Two-mode Dicke model of 10 + 1 qubits with a diamagnetic term and a direct dipole coupling

Qubits with Pauli matrices X, Y, Z form groups of N = 10 and 1, and Σₛ sums over group s. They couple to two untruncated modes through q = a + a†, q′ = b + b† and yₛ = ΣₛXᵢ/√Nₛ. In units of a's quantum,
H = a†a + 2.25b†b + 0.5Σ₁Zᵢ + 0.75Σ₂Zᵢ + 0.1q² + 0.6qy₁ + 0.2qy₂ − 0.5q′y₁ + 0.6q′y₂ − 0.25y₁y₂.
Enclose the ground energy E over all spin sectors, and ⟨q²⟩.

Bounds are rounded outwards (lower ones down, upper ones up), and product states' energies are rounded up. Gaps come from the printed numbers.

With |A|² = A†A, a†a = |a − a†|²/4 + q²/4 − 1/2, so the commuting coordinates x = (q, q′, y₁, y₂) have the potential xᵀKx/4, with K = [1.4, 0, 1.2, 0.4; 0, 2.25, −1, 1.2; 1.2, −1, 0, −0.5; 0.4, 1.2, −0.5, 0]. The qubits' splittings are Δ = 1, 1.5. If each group were an oscillator (Holstein–Primakoff), the squared frequencies would be the eigenvalues of diag(1, 2.25, 1, 1.5)(K + diag(0, 0, 1, 1.5)), so z⁴ − 9.7125z³ + 21.175625z² − 6.6200625z − 4.7685375 = 0 and z ≈ −0.327, 0.900, 2.41, 6.73. A negative root means that ⟨X⟩ = 0 is unstable at large N, so there is no estimate. A product state with ⟨X⟩ = 0.765, 0.633, and each mode in its best Gaussian state, gives E ≤ −6.176. Ritz's method on 10912 permutation-symmetric states about ⟨X⟩ = 0 gives E ≤ −6.379, a gain of C ≈ 0.203.

From below, subtract |A|²/4 for one operator A on each mode and each qubit, as if the ground state were a Gaussian in x.
For a: A = (a − a†) + 1.04q + 0.01q′ + 0.87y₁ + 0.2y₂. Its commutator leaves (1.04 − 1)/2 = 0.02.
For b: A = 1.5(b − b†) + 0.02q + 1.44q′ − 0.55y₁ + 0.51y₂. Its commutator leaves (2.16 − 2.25)/2 = −0.045.
For a qubit of group 1: A = −icY + 1.25(X − y₁/√10) + (0.51q − 0.21q′ + 0.66y₁ − 0.14y₂)/√10. Its own X has the weight 1.25 + (0.66 − 1.25)/10 = 1.191, so c = 1/1.191 ≈ 0.83963 makes the commutator supply 0.5Z. In the sum over the group, Σ(X − y/√N)² = N − y² and its cross terms cancel, so the group costs 10(c² + 1.25²)/4 ≤ 5.669.
For the single qubit: A = −icY + 0.18q + 0.31q′ − 0.22y₁ + 1.35y₂, with c = 1.5/1.35. Adding 1.47²(y₂² − 1)/4 = 0 makes its cost (c² + 1.47²)/4 ≤ 0.849.
Let W's rows be the linear forms in x that end each A. What is left of K is
K + diag(0, 0, 1.25², 1.47²) − WᵀW = [0.0255, 0.0121, 0.0092, 0.0102; 0.0121, 0.0361, −0.0099, 0.0157; 0.0092, −0.0099, 0.0191, −0.0041; 0.0102, 0.0157, −0.0041, 0.0187].
That is positive semidefinite, with the nonzero pivots 0.026, 0.030, 0.0091, 0.0099, so E ≥ 0.02 − 0.045 − 5.669 − 0.849 = −6.543.

With more digits, and with parts of W left out:
restriction | lower bound | gap/C | time
no x in the modes' A (adiabatic) | −7.903 | 7.5 | 20 ms
W diagonal | −8.026 | 8.1 | 20 ms
no q or q′ in the qubits' A | −6.664 | 1.4 | 20 ms
no y in the modes' A | −7.009 | 3.1 | 20 ms
no restriction | −6.510 | 0.65 | 20 ms

Re-optimized squares give H + 0.05q² ≥ −6.289 and H − 0.05q² ≥ −6.843. Subtracting E ≤ −6.379 and dividing shows 1.8 ≤ ⟨q²⟩ ≤ 9.28 in the ground state, where a's vacuum has 1.

With one thing changed, and C taken afresh in each row:
change | product state's ⟨X⟩ | its energy | oscillator estimate | E | gap/C
mode–qubit couplings × 0.25 | 0, 0 | −5.65839 | −5.70646 | [−5.70498, −5.70451] | 0.010
× 0.5 | 0, 0 | −5.6583 | −5.7801 | [−5.7745, −5.7728] | 0.015
× 0.75 | 0, 0 | −5.658 | −5.994 | [−5.933, −5.921] | 0.046
× 1.5 | 0.954, 0.669 | −9.767 | unstable | [−10.132, −9.991] | 0.63
× 2 | 0.986, −0.923 | −16.370 | unstable | [−16.619, −16.470] | 1.5
each N × 4 | 0.765, 0.633 | −24.982 | unstable | [−25.314, −25.138] | 1.1
each N × 20 | 0.765, 0.633 | −125.276 | unstable | [−125.608, −125.427] | 1.2